Choosing moments to bound the energy of a seven-site cluster with 10 bonds in the extended Hubbard model

The seven sites have one orbital each, and the 10 bonds are 1–2–…–7, 1–6, 1–7, 4–7 and 5–7. The Hamiltonian is H = −t Σ hᵢⱼ + U Σ nᵢ↑nᵢ↓ + V Σ (nᵢ − 1)(nⱼ − 1), where hᵢⱼ = Σσ (c†ᵢσ cⱼσ + h.c.) hops along a bond. Here t = 1, U = 8 and V = 3 on the bonds, so energies are in units of t.

E₀ is the lowest energy of this finite lattice model with seven electrons. Which of 10 families of constraints raise a lower bound on it most cheaply?

Bounds are rounded outwards (lower ones down, upper ones up), and in the table of candidates, shares between 1.5% and 2% are rounded down. Unless stated otherwise, gaps and percentages come from the printed numbers.

The one-electron levels are −3.0664, −1.2222, −1, 0.6522, 1, 1.6364 and 2, so seven free electrons leave an open shell, with one in the orbital at 0.6522, at a total of −9.93. With the interaction, the best determinant found gives E₀ ≤ −3.005, and a Lanczos vector of spin 1/2 over 1225 determinants gives E₀ ≤ −3.829. Their difference, 0.824, serves as the correlation energy.

A ground state chosen with total Sᶻ = ½ makes the matrix ⟨A†B⟩ positive semidefinite for A, B in any list of operators, and has ⟨A†(Σnᵢ − 7)⟩ = ⟨A†(Sᶻ − ½)⟩ = 0, so the least ⟨H⟩ under these conditions is a lower bound. The first list has 1, cᵢσ, nᵢ, nᵢ↑nᵢ↓, cᵢ↑cᵢ↓, the spins Sᵢ and their adjoints. Averaging over the symmetry (1↔4, 2↔3, 5↔6) leaves 159 unknown moments, and the bound is −9.855. No state has the optimal moments found. They make site 2 empty, single and double with probabilities p₀ = 0.000, p₁ = 1.000 and p₂ = 0.000, for which Cauchy–Schwarz limits √(⟨h₁₂⟩² + ⟨h₂₃⟩²) to √(8p₁)(√p₀ + √p₂) = 0.00, yet they have √(1.165² + 1.448²) = 1.86.

At site 1 the equations of motion are
  [c₁↑, H] = −c₂↑ − c₆↑ − c₇↑ + 8n₁↓c₁↑ + φc₁↑,
  [n₁↓c₁↑, H] = 8n₁↓c₁↑ + φn₁↓c₁↑ − (n₁↓c₂↑ − S⁻₁c₂↓ + c†₂↓c₁↑c₁↓) − (n₁↓c₆↑ − S⁻₁c₆↓ + c†₆↓c₁↑c₁↓) − (n₁↓c₇↑ − S⁻₁c₇↓ + c†₇↓c₁↑c₁↓),
where φ = 3(n₂ − 1) + 3(n₆ − 1) + 3(n₇ − 1) is the potential of the other sites.
They suggest some of these 10 candidates, each taken together with adjoints, spin-rotated images and i ↔ j:
- Hubbard operators: nᵢ↓cᵢ↑ on the 7 sites
- bond hops: c†ᵢσ cⱼσ′ on the 10 bonds
- bond pairs: cᵢσ cⱼσ′ on the 10 bonds
- spin-dressed electrons: Sᶻᵢcⱼ↑ + S⁻ᵢcⱼ↓ on the 10 bonds
- charge-dressed electrons: nᵢcⱼ↑ on the 10 bonds
- pair-dressed holes: c†ⱼ↓cᵢ↑cᵢ↓ on the 10 bonds
- exchange operators: Sᵢ·Sⱼ on the 10 bonds
- assisted hops: Σσ (nᵢ,−σ − ½)c†ᵢσ cⱼσ on the 10 bonds
- distant spin dressings: Sᶻᵢcₖ↑ + S⁻ᵢcₖ↓ on the 9 pairs i, k two bonds apart
- three-site density matrices: ρ ⪰ 0 on the 14 connected triples

Each round tries every candidate left. The table gives the share of the remaining gap that it closes, and in brackets the moments that it adds. Of those that close at least 2% and a third of the round's largest share, the best per added moment is kept. A row ends when its family is kept. We stop after six rounds. Figures for sets whose bounds aren't printed use unrounded values.

candidate | round 1 | round 2 | round 3 | round 4 | round 5 | round 6
Hubbard operators | 47% (66)
bond hops | 81% (435) | 65% (415) | 20% (361) | 9% (297)
bond pairs | 34% (214) | 1% (194) | 5% (172) | 0% (141) | 6% (109) | 4% (109)
spin-dressed electrons | 0.2% (322) | 10% (381) | 40% (588)
charge-dressed electrons | 52% (295) | 60% (345)
pair-dressed holes | 23% (270) | 3% (350) | 30% (531) | 21% (738) | 22% (718) | 14% (678)
exchange operators | 0% (98) | 0% (98) | 0% (98) | 0% (77) | 0.3% (129) | 3% (195)
assisted hops | 28% (386) | 5% (349) | 1% (318) | <0.1% (267) | 16% (487)
distant spin dressings | <0.1% (272) | 1.6% (328) | 7% (590) | 14% (753) | 12% (692) | 14% (656)
three-site density matrices | 66% (1242) | 52% (1182) | 24% (1013) | 16% (801) | 19% (737) | 18% (611)

round | added | moments | largest block | seconds for the kept set | E₀ ≥ | gap/correlation energy
1 | Hubbard operators | 225 | 11 | 0.06 | −6.997 | 384%
2 | charge-dressed electrons | 570 | 18 | 0.4 | −5.109 | 155%
3 | spin-dressed electrons | 1158 | 28 | 2.0 | −4.592 | 93%
4 | bond hops | 1455 | 31 | 4.0 | −4.524 | 84%
5 | assisted hops | 1942 | 51 | 6.5 | −4.410 | 71%
6 | three-site density matrices | 2553 | 51 | 13 | −4.306 | 58%

The pair-dressed holes work together with the charge-dressed electrons: they raise the bound by 0.084 in round 2, but by 0.382 in round 3. Once the charge-dressed electrons are in, the gain from bond hops falls from 2.047 to 0.258. Leaving one family out of the final set multiplies its gap by 1.18 (Hubbard operators), 1.14 (charge-dressed electrons), 1.22 (spin-dressed electrons), 1.32 (bond hops), 1.18 (assisted hops) and 1.22 (three-site density matrices).

Here are some uncertified moments of the optima found, beside the symmetry-averaged trial state's. Spin correlations are left out where the energy needn't fix them yet.

moment | round 1 | round 2 | round 6 | trial state
⟨n₁⟩ | 1.005 | 1.000 | 1.004 | 0.989
⟨n₂⟩ | 1.010 | 1.007 | 1.004 | 1.004
⟨n₅⟩ | 0.987 | 1.004 | 0.994 | 0.982
⟨n₇⟩ | 0.997 | 0.977 | 0.995 | 1.049
⟨n₁↑n₁↓⟩ | 0.160 | 0.105 | 0.112 | 0.098
⟨n₂↑n₂↓⟩ | 0.147 | 0.095 | 0.098 | 0.090
⟨n₅↑n₅↓⟩ | 0.122 | 0.082 | 0.091 | 0.085
⟨n₇↑n₇↓⟩ | 0.102 | 0.084 | 0.097 | 0.102
⟨h₁₂⟩ | 1.133 | 0.939 | 0.950 | 0.903
⟨h₁₆⟩ | 0.936 | 0.760 | 0.754 | 0.818
⟨h₁₇⟩ | 0.810 | 0.732 | 0.687 | 0.568
⟨h₂₃⟩ | 1.241 | 0.972 | 0.973 | 0.944
⟨h₅₆⟩ | 0.952 | 0.715 | 0.783 | 0.896
⟨S₁·S₂⟩ | – | – | −0.347 | −0.333
⟨S₁·S₆⟩ | – | – | −0.220 | −0.274
⟨S₁·S₇⟩ | – | – | −0.172 | −0.125
⟨S₂·S₃⟩ | – | – | −0.359 | −0.361

The mean occupations per one-electron orbital, each rounded on its own, are:

level | round 1 | round 2 | round 6 | trial state
−3.0664 | 1.974 | 1.926 | 1.845 | 1.808
−1.2222 | 1.879 | 1.673 | 1.690 | 1.629
−1.0000 | 1.874 | 1.623 | 1.646 | 1.612
0.6522 | 0.853 | 0.814 | 0.855 | 0.883
1.0000 | 0.241 | 0.492 | 0.431 | 0.385
1.6364 | 0.146 | 0.289 | 0.334 | 0.463
2.0000 | 0.033 | 0.184 | 0.200 | 0.219

With the multipliers checked in interval arithmetic, the families kept give −4.306 ≤ E₀ ≤ −3.829. For other values of V, here is the bracket with the first list and Hubbard operators, and the share of it that one more family closes.

V | 0 | 1 | 2 | 4 | 8
E₀ ≤ | −2.574 | −2.883 | −3.279 | −4.845 | −25.234
E₀ ≥ | −3.747 | −4.475 | −5.495 | −9.366 | −28.265
bond hops | 11% | 34% | 51% | 76% | 82%
bond pairs | 0.2% | 1% | 1% | 1% | 11%
spin-dressed electrons | 64% | 46% | 27% | 1% | 4%
charge-dressed electrons | 13% | 34% | 49% | 67% | 79%
pair-dressed holes | 6% | 5% | 4% | 0.1% | 11%
exchange operators | 0% | 0% | 0% | 0% | 0%
assisted hops | 8% | 10% | 9% | 1% | 6%
distant spin dressings | 9% | 7% | 4% | 0.1% | 1%
three-site density matrices | 36% | 45% | 51% | 50% | 86%